A renormalized lower bound for a spin-½ chain with XXZ, ZXX and Z terms

Each site n ∈ ℤ has a spin ½, with Pauli matrices Xₙ, Yₙ, Zₙ, and

H = Σₙ [XₙXₙ₊₁Zₙ₊₂ + ZₙXₙ₊₁Xₙ₊₂ + Zₙ].

Bound the ground-state energy per site, e, by consistent marginals that a matrix-product tensor compresses.

Bounds are rounded outwards (lower ones down, upper ones up). Gaps come from the printed numbers.

Take the matrix-product state with A(↑) = [[0, −1], [−1, 0]] and A(↓) = [[2, 0], [0, 0]]. On the entries 11, 12, 22 of a symmetric M, its transfer map M → ΣAMAᵀ is [[4, 0, 1], [0, 1, 0], [1, 0, 0]], with leading eigenvalue 2 + √5 ≈ 4.24. Contracting with the fixed point [[0.809, 0], [0, 0.191]] (shown rounded) on both sides gives ⟨XₙXₙ₊₁Zₙ₊₂⟩ = −0.3752, ⟨ZₙXₙ₊₁Xₙ₊₂⟩ = −0.3752 and ⟨Zₙ⟩ = −0.7889, so e ≤ −1.5393. Bond dimension χ = 48 gives e ≤ −1.59201. The best product state found has −1.41421, which puts the correlation energy at about 0.17780. Gaps to −1.59201, in brackets below, are fractions of that.

Minimizing the energy over density matrices of a window whose left and right marginals agree gives e ≥ −2.155 on 3 sites (317%), −1.733 on 4 (79%), −1.5998 on 5 (4.4%), −1.5985 on 6 (3.7%), −1.5955 on 7 (2.0%) and −1.59218 on 8 (0.096%), the last in 11 s.

Beyond six sites, keep only ω = (1⊗W⊗1)ρ(1⊗W⊗1)ᵀ, of side 4χ², where W sends the inner spins to the product of their matrices: ↑↑ → [[1, 0], [0, 1]], ↑↓ → [[0, 0], [−2, 0]], ↓↑ → [[0, −2], [0, 0]], ↓↓ → [[4, 0], [0, 0]], and so on. If R and L multiply in one more spin's matrix on the right and on the left, the next length's ω′ ⪰ 0 has tr_right ω′ = (1⊗R)ω(1⊗R)ᵀ and tr_left ω′ = (L⊗1)ω(L⊗1)ᵀ. The state is also averaged over the rotation by π about z, which the six-site ρ must respect. The true state meets all these conditions whatever the tensor, so each entry below is a lower bound on e. A column ends when it stalls, closes the gap or grows costly.

sites | side of ρ | the tensor above | a χ = 3 tensor with energy −1.5873 | a χ = 4 tensor with energy −1.5909
8 | 256 | −1.5948 (1.6%), 0.1 s | −1.59268 (0.38%), 0.3 s | −1.59240 (0.22%), 2 s
12 | 4096 | −1.5945 (1.4%), 0.2 s | −1.59252 (0.29%), 1 s | −1.59224 (0.13%), 9 s
16 | 65536 | −1.5945 (1.4%), 0.3 s | −1.59251 (0.28%), 2 s | −1.59223 (0.12%), 20 s

With χ = 2, 3 or 4, compression by these tensors does no better than eight full sites. A random χ = 2 tensor gives −1.5938 (1.0%) on 12 sites, which beats the tensor above there. Altogether −1.59218 ≤ e ≤ −1.59201. The lower bound comes from the uncompressed window of eight sites, and the upper from the state with χ = 48, by separate certificates that are not printed.

uncertified mean | optimum on 16 sites, χ = 4 | a trial state of large χ
XₙXₙ₊₁Zₙ₊₂ | −0.4262 | −0.4257
ZₙXₙ₊₁Xₙ₊₂ | −0.4262 | −0.4257
Zₙ | −0.7398 | −0.7407